The saturation field of a Heisenberg magnet on an infinite triangular tube

Site i has spin sᵢ and spin vector Sᵢ (ħ = 1). H is the sum of h over all shifts of the site numbers by multiples of 3. When −BΣᵢ Sᵢᶻ is added, the fully polarized state is a ground state exactly when B ≥ B*. Enclose B* for
  (a) h = 3S₁·S₂ + 3S₁·S₃ + S₁·S₄ + 3S₂·S₃ + S₂·S₅ + S₃·S₆, with all spins 1
  (b) h = S₁·S₂ + S₁·S₃ + S₁·S₄ + S₂·S₃ + S₂·S₅ + S₃·S₆, with all spins 1
  (c) h = S₁·S₂ + S₁·S₃ + S₁·S₄ + S₂·S₃ + S₂·S₅ + S₃·S₆, with all spins 5/2
  (d) h = S₁·S₂ + S₁·S₃ + S₁·S₄ + S₂·S₃ + S₂·S₅ + S₃·S₆, with all spins 1/2

(a) Put nᵢ = sᵢ − Sᵢᶻ ≥ 0 and let J be the couplings. Counted from the polarized state, the energy is Σ Jnᵢnⱼ + Σ (B − Σⱼ Jsⱼ)nᵢ plus the transverse exchange. With |A|² = A†A, that exchange is the cross part of W/2, where
  W = |S₁⁺ + S₄⁺|² + |S₂⁺ + S₅⁺|² + |S₃⁺ + S₆⁺|² + 3|S₁⁺ + S₂⁺ + S₃⁺|² + translates.
The rest of W is Σ κᵢSᵢ⁻Sᵢ⁺, and Sᵢ⁻Sᵢ⁺ = nᵢ(2sᵢ + 1 − nᵢ) ≤ 2sᵢnᵢ. Both W and Σ Jnᵢnⱼ are nonnegative and can be dropped. So no number of flips lowers the energy once B ≥ Σⱼ Jsⱼ + κᵢsᵢ at every site:
site | Σⱼ Jsⱼ | κᵢ | field
1 | 8 | 1 + 1 + 3 = 5 | 13
2 | 8 | 1 + 1 + 3 = 5 | 13
3 | 8 | 1 + 1 + 3 = 5 | 13
So B* ≤ 13.

One magnon, made by Σ uᵢSᵢ⁻, lowers the energy if B < Σ Jsᵢsⱼ(uᵢ − uⱼ)²/Σ sᵢuᵢ². With u = (2, −1, −1), changing sign from cell to cell,
  B* ≥ [6·3² + 4² + 2·2²]/[2² + 2·1²] = 13. The bounds meet, so B* = 13.

(b) Now
  W = |S₁⁺ + S₄⁺|² + |S₂⁺ + S₅⁺|² + |S₃⁺ + S₆⁺|² + |S₁⁺ + S₂⁺ + S₃⁺|² + translates.
It is enough that B reach these fields:
site | Σⱼ Jsⱼ | κᵢ | field
1 | 4 | 1 + 1 + 1 = 3 | 7
2 | 4 | 1 + 1 + 1 = 3 | 7
3 | 4 | 1 + 1 + 1 = 3 | 7
So B* ≤ 7.

With u = (2, −1, −1), changing sign from cell to cell,
  B* ≥ [2·3² + 4² + 2·2²]/[2² + 2·1²] = 7. The bounds meet, so B* = 7.

(c) Now
  W = |S₁⁺ + S₄⁺|² + |S₂⁺ + S₅⁺|² + |S₃⁺ + S₆⁺|² + |S₁⁺ + S₂⁺ + S₃⁺|² + translates.
It is enough that B reach these fields:
site | Σⱼ Jsⱼ | κᵢ | field
1 | 10 | 1 + 1 + 1 = 3 | 35/2
2 | 10 | 1 + 1 + 1 = 3 | 35/2
3 | 10 | 1 + 1 + 1 = 3 | 35/2
So B* ≤ 35/2.

With u = (2, −1, −1), changing sign from cell to cell,
  B* ≥ [(25/2)·3² + (25/4)·4² + (25/2)·2²]/[(5/2)·2² + 5·1²] = 35/2 = 17.5. The bounds meet, so B* = 35/2 = 17.5.

(d) Now
  W = |S₁⁺ + S₄⁺|² + |S₂⁺ + S₅⁺|² + |S₃⁺ + S₆⁺|² + |S₁⁺ + S₂⁺ + S₃⁺|² + translates.
It is enough that B reach these fields:
site | Σⱼ Jsⱼ | κᵢ | field
1 | 2 | 1 + 1 + 1 = 3 | 7/2
2 | 2 | 1 + 1 + 1 = 3 | 7/2
3 | 2 | 1 + 1 + 1 = 3 | 7/2
So B* ≤ 7/2.

With u = (2, −1, −1), changing sign from cell to cell,
  B* ≥ [(1/2)·3² + (1/4)·4² + (1/2)·2²]/[(1/2)·2² + 1²] = 7/2 = 3.5. The bounds meet, so B* = 7/2 = 3.5.